63 particles with the inverse-cube repulsion 1/r³ in a periodic 2D cell

63 identical classical particles lie in a periodic cell of area 63, which is a 60° rhombus. They and their images interact by v(r) = 1/r³. Enclose e₀, the least value of the energy per particle e.

Bounds, including the one on the difference from the infinite crystal, are rounded outwards (lower ones down, upper ones up). Gaps come from the printed bounds.

The edges are 8.529, 8.529, and the wave exp(2πik·x) with indices (n₁ n₂) has k² = q/54.56, where q = n₁² + n₂² − n₁n₂. Take Ewald's split v = s + w with s = ∫ exp(−τr²) τ^(1/2) dτ/Γ(3/2) over τ > π, and let a hat denote the Fourier transform. Then e = b + ½ Σ s(r) + ½ Σ m ŵ(k). The first sum is over a particle's partners and images, averaged over particles, and the second over k ≠ 0, with m = |Σ exp(2πik·x)|²/3969. The constant is b = [ŵ(0) − w(0)]/2 = 4.1887902. Both sums are nonnegative, so e₀ ≥ 4.188.

A Bravais lattice fits if its reciprocal basis has integer indices with determinant ±63. The best found are:
basis | q | first three r (partners) | ½ Σ s | ½ Σ m ŵ | e, at most
(3 9) (9 6) | 63, 63 | 1.075 (6), 1.861 (6), 2.149 (6) | 0.1552408 | 0.1023416 | 4.446373
(1 8) (8 1) | 57, 57 | 1.022 (4), 1.218 (2), 1.641 (2) | 0.1774 | 0.1141 | 4.4803
(7 0) (1 9) | 49, 73 | 0.948 (2), 1.157 (4), 1.77 (4) | 0.20272 | 0.12649 | 4.5181
(7 7) (2 −7) | 49, 67 | 0.948 (2), 1.108 (2), 1.218 (2) | 0.20563 | 0.12811 | 4.5226
None of 304 numerical descents beats the first.

Following Delsarte and Yudin, move a function g(x) = Σ g_k cos(2πk·x)/63 from the first sum to the second. Both stay nonnegative if g lies below s summed over images and g_k ≥ −ŵ(k), and the bound rises by [g₀ − g(0)]/2. Linear programs find g, and Taylor bounds on boxes prove the inequality. Gaps are relative to the 0.258 between b and the upper bound. Unused waves have g_k = 0, so their ½ Σ m ŵ is dropped, which is listed for the best trial on the same scale. The relaxed (dual) optimum can give an unused wave an impossible m ≤ −0.002, and the first with k² < 5.5 is named.
q up to | waves | lower bound | gap | dropped | violated | seconds
16 | 60 | 4.206 | 93% | 40% | m(5 3) = −0.23 | 0.2
36 | 126 | 4.301 | 56% | 40% | m(7 4) = −0.19 | 0.4
61 | 222 | 4.339 | 42% | 40% | m(10 6) = −0.093 | 0.4
121 | 438 | 4.44377 | 1.0% | under 0.1% | m(12 10) = −0.26 | 1.2 (second of two passes)
183 | 672 | 4.446331 | 0.016% | under 0.1% | – | 2.2 (second of two passes)
273 | 1002 | 4.446361 | 0.0047% | under 0.1% | – | 2.0
So 4.446361 ≤ e₀ ≤ 4.446373. The smallest gaps also reflect the solver's tolerance, which tightens from row to row.

Some waves of the best certificate, with m averaged over those related by symmetry (uncertified; 0 means zero within the solvers' tolerance):
indices | number | q | k | ŵ | ŵ + g_k | m, relaxed | m, trial
(1 1) | 6 | 1 | 0.135 | 7.94 | 8.59 | 0 | 0
(2 1) | 6 | 3 | 0.234 | 5.42 | 5.97 | 0 | 0
(2 2) | 6 | 4 | 0.271 | 4.67 | 5.17 | 0 | 0
(7 4) | 12 | 37 | 0.824 | 0.225 | 0.136 | 0 | 0
(7 5) | 12 | 39 | 0.845 | 0.193 | 0.102 | 0 | 0
(7 6) | 12 | 43 | 0.888 | 0.143 | 0.0539 | 0 | 0
(8 4) | 6 | 48 | 0.938 | 0.0992 | 0.025 | 0 | 0
(7 7) | 6 | 49 | 0.948 | 0.0922 | 0.016 | 0 | 0
(8 5) | 12 | 49 | 0.948 | 0.0922 | 0.020 | 0 | 0
(8 6) | 12 | 52 | 0.976 | 0.0743 | 0.0085 | 0 | 0
(8 7) | 12 | 57 | 1.022 | 0.0520 | 2.6×10⁻⁷ | 0 | 0
(9 5) | 12 | 61 | 1.057 | 0.0392 | 2.7×10⁻⁸ | 0 | 0
(9 6) | 12 | 63 | 1.075 | 0.0341 | 0 | 0.50 | 0.50
(8 8) | 6 | 64 | 1.083 | 0.0318 | 0 | 0.00080 | 0
(9 7) | 12 | 67 | 1.108 | 0.0258 | 0.0016 | 0 | 0
(9 8) | 12 | 73 | 1.157 | 0.0171 | 0.0062 | 0 | 0
(10 5) | 6 | 75 | 1.172 | 0.0149 | 0.0046 | 0 | 0
(10 6) | 12 | 76 | 1.180 | 0.0139 | 0.0057 | 0 | 0
(10 7) | 12 | 79 | 1.203 | 0.0114 | 0.0087 | 0 | 0
(9 9) | 6 | 81 | 1.218 | 0.00993 | 0.012 | 0 | 0

The infinite triangular crystal has e = 4.446373. The trial matches that, and nothing in this cell is more than 1.2×10⁻⁵ lower.